BC₂¹⁶⁺ as a scalene triangle: a lower bound from the local energy of a combination of Slater functions

An electron moves around these fixed nuclei, with positions (x, y, z) in bohr:
  1: charge 5 at (−0.02, 0.19, 0)
  2: charge 6 at (−0.29, −0.06, 0)
  3: charge 6 at (0.31, −0.04, 0)
E is the ground-state energy. In atomic units, without the constant repulsion between the nuclei, H = −∇²/2 + V, where V is the sum over the nuclei of −(charge)/(distance from the nucleus). Write Δ for ∇².
A variational calculation with many Gaussians gives E ≈ −47.297 (computed). The task is to prove a lower bound without a basis set.

Terms that are alike share a coefficient, and are written as sums:
  Σ is over all the nuclei
  Σ_A is over nucleus 1
  Σ_B is over nucleus 2
  Σ_K is over the pair (1, 2), 0.37 apart
  Σ_L is over the pair (1, 3), 0.40 apart
  Σ_M is over the pair (2, 3), 0.60 apart
  Σ_T is over the triple (1, 2, 3)
Inside a sum, a, b and d are the electron's distances from the first, second and third nucleus. So |∇a| = 1 and Δa = 2/a, and c = ∇a·∇b is the cosine of the angle between the directions to the two nuclei. Also r² = x² + y² + z².

For a positive function P, which may have cusps but no kink across a surface, the local energy of φ = P is
  W = Hφ/φ = V − ΔP/(2P).
For any state ψ, integration by parts gives ⟨ψ|H − W|ψ⟩ = ∫|∇ψ − ψ∇φ/φ|²/2 ≥ 0, so E ≥ inf W (Barta's inequality). If P is a linear combination of fixed functions, W ≥ a given bound is one linear constraint on the coefficients for each point, so the best bound comes from linear programs, and needs no integrals. Only a few constraints are active. Adding a multiple of f to P changes W at the rate ((V − W)f − Δf/2)/P. The sum of these rates, weighted by the active constraints' Lagrange multipliers, is the rate at which the best bound starts to change, so it gives the coefficient's sign. The exception is an f that outgrows P far away, as a negative coefficient would then make P negative. Limits are for ε → 0⁺. Where W diverges, the constraint is that its leading coefficient is not negative, and the rates are those of that coefficient. The rates use the printed coefficients. Multipliers and optimized values are only computed. The multipliers add up to 1, apart from those where W diverges, and negligible ones are left out. “Proved” means that P > 0 and W ≥ the bound were verified for all configurations by interval arithmetic on boxes, with 1/r as a coordinate far away, and with each pole bounded through its coefficient. Proved bounds are rounded down, and the gaps and their percentages come from the bounds and E as printed.

Far away, W tends to −k²/2 if P falls off as exp(−kr), so the bound can only approach E if k ≤ √(−2E) ≈ 9.73. Start with equal orbitals on all the nuclei, P = Σ(exp(−8.4a)). At a nucleus, W has a pole with coefficient 8.4/P minus the charge. For one nucleus of each kind:
  nucleus 1: P ≈ 1.080, coefficient 2.778
  nucleus 2: P ≈ 1.052, coefficient 1.985
  nucleus 3: P ≈ 1.041, coefficient 2.069
No pole is negative, and E ≥ −65 is proved, which leaves a gap of 18 to the computed E. W is lowest at (0.01, −0.04, 0), 0.23 from nucleus 1, which is constraint (1).

Each new term comes from a scan of simple ones, with exponents and constants sized from the variational calculation. Every candidate in turn is added, with all the coefficients roughly optimized, and is set aside if that fails or makes them very large. One of the rest is picked by how close its bound comes to the computed E, with a penalty for a long formula. The other candidates shown are sampled afterwards, favouring those that gain, but leaving out any that beat it or nearly tie. Pairs of the candidates shown are tried too, though some may be skipped. A pair is kept only if it looks clearly better than those tried that include the term picked and have no tiny coefficient. The search also tries dropping a term that it added earlier. These tries are reported only when they are adopted.

Round 1. About 120 candidates are tried for a term βf, including these:
  f = Σ_B(exp(−15a)), Δf = Σ_B((225 − 30/a) exp(−15a)).
  f = Σ_M(ab exp(−7.5a − 7.5b)), Δf = Σ_M((2a/b + 2b/a − 15a(2 + c) − 15b(2 + c) + 2c + 112.5ab(1 + c)) exp(−7.5a − 7.5b)).
  f = Σ_M(b exp(−8.4a)), Δf = Σ_M((2/b − 16.8b/a + 70.56b − 16.8c) exp(−8.4a)). It outgrows P far away, so β ≥ 0.
  f = Σ_L(exp(−4.2a − 8.4b)), Δf = Σ_L((−8.4/a − 16.8/b + 17.64(5 + 4c)) exp(−4.2a − 8.4b)).
  f = Σ_M(exp(−4.2a − 4.2b)/(a + b)), Δf = Σ_M((−8.4/(a(a + b)) − 8.4/(b(a + b)) + 35.28(1 + c)/(a + b) − 2/(a(a + b)²) − 2/(b(a + b)²) + 16.8(1 + c)/(a + b)² + 4(1 + c)/(a + b)³) exp(−4.2a − 4.2b)).
  f = Σ_T(exp(−2.8a − 2.8b − 2.8d)).
With all the coefficients optimized again:
  f | rate at (1) | best β | bound
  Σ_B(exp(−15a)) | −2.1 | −0.23 | −64.5
  Σ_M(ab exp(−7.5a − 7.5b)) | 0.14 | 230 | −58.4
  Σ_M(b exp(−8.4a)) | −3.4 | no gain (meaning under about 1% of what is left to gain)
  Σ_L(exp(−4.2a − 8.4b)) | 1.0 | no gain
  Σ_M(exp(−4.2a − 4.2b)/(a + b)) | 19 | 3.6 | −59.2
  Σ_T(exp(−2.8a − 2.8b − 2.8d)) | 9.9 | 6.7 | −52.6
Keep Σ_T(exp(−2.8a − 2.8b − 2.8d)), so that P = Σ(exp(−8.4a)) + β Σ_T(exp(−2.8a − 2.8b − 2.8d)).
With β = 7, E ≥ −52.6 is proved, which leaves a gap of 5.3.
At the optimum, the active constraint is:
  (1) (−0.27, 0.06, 0), 0.12 from nucleus 2: multiplier 1

Round 2. About 110 candidates are tried for a term γf, including these:
  f = Σ_L((a + b)² exp(−4.2a − 4.2b)), Δf = Σ_L((4(a + b)/a − 8.4(a + b)²/a + 4(a + b)/b − 8.4(a + b)²/b + 4(1 + c) − 33.6(1 + c)(a + b) + 35.28(1 + c)(a + b)²) exp(−4.2a − 4.2b)). It outgrows P far away, so γ ≥ 0.
  f = Σ_K((a − b) exp(−8.4a)), Δf = Σ_K((2/a − 16.8(a − b)/a − 2/b + 16.8(c − 1) + 70.56(a − b)) exp(−8.4a)).
  f = Σ_M(b² exp(−8.4a)), Δf = Σ_M((6 − 16.8b²/a + 70.56b² − 33.6bc) exp(−8.4a)). It outgrows P far away, so γ ≥ 0.
  f = Σ_M((a − b)² exp(−4.2a − 4.2b)), Δf = Σ_M((4(a − b)/a − 8.4(a − b)²/a − 4(a − b)/b − 8.4(a − b)²/b + 4(1 − c) + 35.28(1 + c)(a − b)²) exp(−4.2a − 4.2b)).
  f = Σ_M(exp(−7.5a − 7.5b)), Δf = Σ_M((−15/a − 15/b + 112.5(1 + c)) exp(−7.5a − 7.5b)).
  f = Σ_K((a² − b²) exp(−15a)), Δf = Σ_K((−90a + 30b²/a + 225a² − 225b² + 60bc) exp(−15a)).
  f = x² exp(−15√(0.05 + r²)), Δf = (2 + 225r²x²/(0.05 + r²) + 15r²x²/((0.05 + r²)√(0.05 + r²)) − 105x²/√(0.05 + r²)) exp(−15√(0.05 + r²)).
With all the coefficients optimized again:
  f | rate at (1) | best γ | bound
  Σ_L((a + b)² exp(−4.2a − 4.2b)) | −0.36 | no gain
  Σ_K((a − b) exp(−8.4a)) | 1.4 | 0.77 | −51.5
  Σ_M(b² exp(−8.4a)) | 0.084 | no gain
  Σ_M((a − b)² exp(−4.2a − 4.2b)) | 0.22 | 17 | −50.6
  Σ_M(exp(−7.5a − 7.5b)) | −0.037 | −2.2 | −52.5
  Σ_K((a² − b²) exp(−15a)) | 0.085 | 0.96 | −52.5
  x² exp(−15√(0.05 + r²)) | 0.011 | 150 | −51.0
Keep Σ_M((a − b)² exp(−4.2a − 4.2b)), so that P = Σ(exp(−8.4a)) + β Σ_T(exp(−2.8a − 2.8b − 2.8d)) + γ Σ_M((a − b)² exp(−4.2a − 4.2b)).
With γ = 17 and β = 10, E ≥ −50.7 is proved, which leaves a gap of 3.4.
At the optimum, the active constraints are:
  (1) (−0.29, 0.12, 0), 0.18 from nucleus 2: multiplier 0.54
  (2) (−0.13, 0.21, 0), 0.11 from nucleus 1: multiplier 0.46

Round 3. So far k = 8.4. Try other values in P = Σ(exp(−ka)) + β Σ_T(exp(−ka/3 − kb/3 − kd/3)) + γ Σ_M((a − b)² exp(−0.5ka − 0.5kb)), with k/3 rounded up to two digits, optimizing the coefficients for each:
  k = 7: −56.3
  k = 7.7: −51.4
  k = 8.4: −50.6
  k = 9.1: −52.6
  k = 9.7: −56.0
So k stays at 8.4.

Round 4. About 110 candidates are tried for a term δf, including these:
  f = Σ_A(a² exp(−30a)), Δf = Σ_A((6 − 180a + 900a²) exp(−30a)).
  f = Σ_A(a exp(−15a)), Δf = Σ_A((2/a − 60 + 225a) exp(−15a)).
  f = Σ_K(exp(−4.2a − 4.2b)), Δf = Σ_K((−8.4/a − 8.4/b + 35.28(1 + c)) exp(−4.2a − 4.2b)).
  f = exp(−15√(0.2 + r²)), Δf = (225r²/(0.2 + r²) + 15r²/((0.2 + r²)√(0.2 + r²)) − 45/√(0.2 + r²)) exp(−15√(0.2 + r²)).
  f = Σ_K(exp(−8.4a)/(0.5 + b)), Δf = Σ_K((−16.8/(a(0.5 + b)) + 70.56/(0.5 + b) − 2/(b(0.5 + b)²) + 16.8c/(0.5 + b)² + 2/(0.5 + b)³) exp(−8.4a)).
With all the coefficients optimized again:
  f | rates at (1), (2) | weighted sum | best δ | bound
  Σ_A(a² exp(−30a)) | −0.0035, 0.032 | 0.013 | 5.7 | −50.5
  Σ_A(a exp(−15a)) | −0.13, 0.86 | 0.33 | 0.27 | −50.5
  Σ_K(exp(−4.2a − 4.2b)) | 2.3, 1.9 | 2.1 | 0.57 | −49.6
  exp(−15√(0.2 + r²)) | −0.0032, −0.0041 | −0.0036 | −130 | −50.2
  Σ_K(exp(−8.4a)/(0.5 + b)) | −0.98, 8.1 | 3.2 | 0.25 | −50.1
Keep Σ_K(exp(−4.2a − 4.2b)), so that P = Σ(exp(−8.4a)) + β Σ_T(exp(−2.8a − 2.8b − 2.8d)) + γ Σ_M((a − b)² exp(−4.2a − 4.2b)) + δ Σ_K(exp(−4.2a − 4.2b)).
With δ = 0.6, γ = 14 and β = 9, E ≥ −49.7 is proved, which leaves a gap of 2.4.
At the optimum, the active constraints are:
  (1) (0.13, 0.23, 0), 0.16 from nucleus 1: multiplier 0.637
  (2) (−0.33, 0.08, 0), 0.15 from nucleus 2: multiplier 0.36
  (3) (0.24, 0.19, 0), 0.24 from nucleus 3: multiplier 0.003

Round 5. About 110 candidates are tried for a term ηf, including these:
  f = x² exp(−8.4√(0.2 + r²))/(0.2 + r²), Δf = (2/(0.2 + r²) − 58.8x²/((0.2 + r²)√(0.2 + r²)) − 14x²/(0.2 + r²)² + 70.56r²x²/(0.2 + r²)² + 42r²x²/((0.2 + r²)²√(0.2 + r²)) + 8r²x²/(0.2 + r²)³) exp(−8.4√(0.2 + r²)).
  f = Σ_M(exp(−8.4b)/(0.5 + a)), Δf = Σ_M((−16.8/(b(0.5 + a)) + 70.56/(0.5 + a) − 2/(a(0.5 + a)²) + 16.8c/(0.5 + a)² + 2/(0.5 + a)³) exp(−8.4b)).
  f = Σ_M(exp(−7.5a − 7.5b)).
  f = Σ_L(exp(−4.2a − 4.2b)), Δf = Σ_L((−8.4/a − 8.4/b + 35.28(1 + c)) exp(−4.2a − 4.2b)).
  f = Σ_L(exp(−8.4a)/(0.2 + b)), Δf = Σ_L((−16.8/(a(0.2 + b)) + 70.56/(0.2 + b) − 2/(b(0.2 + b)²) + 16.8c/(0.2 + b)² + 2/(0.2 + b)³) exp(−8.4a)).
  f = Σ_M(exp(−8.4b)/(0.2 + a)), Δf = Σ_M((−16.8/(b(0.2 + a)) + 70.56/(0.2 + a) − 2/(a(0.2 + a)²) + 16.8c/(0.2 + a)² + 2/(0.2 + a)³) exp(−8.4b)).
  f = Σ_K(exp(−6.72a − 1.68b)), Δf = Σ_K((−13.44/a − 3.36/b + 2.8224(17 + 8c)) exp(−6.72a − 1.68b)).
With all the coefficients optimized again:
  f | rates at (1), (2), (3) | weighted sum | best η | bound
  x² exp(−8.4√(0.2 + r²))/(0.2 + r²) | −0.011, 0.059, 0.077 | 0.014 | 9.7 | −49.54
  Σ_M(exp(−8.4b)/(0.5 + a)) | −1.4, −0.25, −0.90 | −0.98 | −0.36 | −49.31
  Σ_M(exp(−7.5a − 7.5b)) | −0.064, −0.092, −0.068 | −0.074 | −5.5 | −49.26
  Σ_L(exp(−4.2a − 4.2b)) | 2.1, −0.51, 2.7 | 1.2 | 0.84 | −48.96
  Σ_L(exp(−8.4a)/(0.2 + b)) | 7.2, −2.6, 0.71 | 3.7 | 0.074 | −49.46
  Σ_M(exp(−8.4b)/(0.2 + a)) | −2.1, −0.48, −1.4 | −1.5 | −0.27 | −49.28
  Σ_K(exp(−6.72a − 1.68b)) | −0.13, −0.66, −0.89 | −0.32 | −0.13 | −49.60
Keep Σ_L(exp(−4.2a − 4.2b)), so that P = Σ(exp(−8.4a)) + β Σ_T(exp(−2.8a − 2.8b − 2.8d)) + γ Σ_M((a − b)² exp(−4.2a − 4.2b)) + δ Σ_K(exp(−4.2a − 4.2b)) + η Σ_L(exp(−4.2a − 4.2b)).
With η = 0.8, δ = 1.4, γ = 6 and β = 5.9, E ≥ −49.02 is proved, which leaves a gap of 1.7.

In all, P = Σ(exp(−8.4a)) + 5.9 Σ_T(exp(−2.8a − 2.8b − 2.8d)) + 6 Σ_M((a − b)² exp(−4.2a − 4.2b)) + 1.4 Σ_K(exp(−4.2a − 4.2b)) + 0.8 Σ_L(exp(−4.2a − 4.2b))
gives E ≥ −49.02. The gap is 3.6% of the binding energy, −E.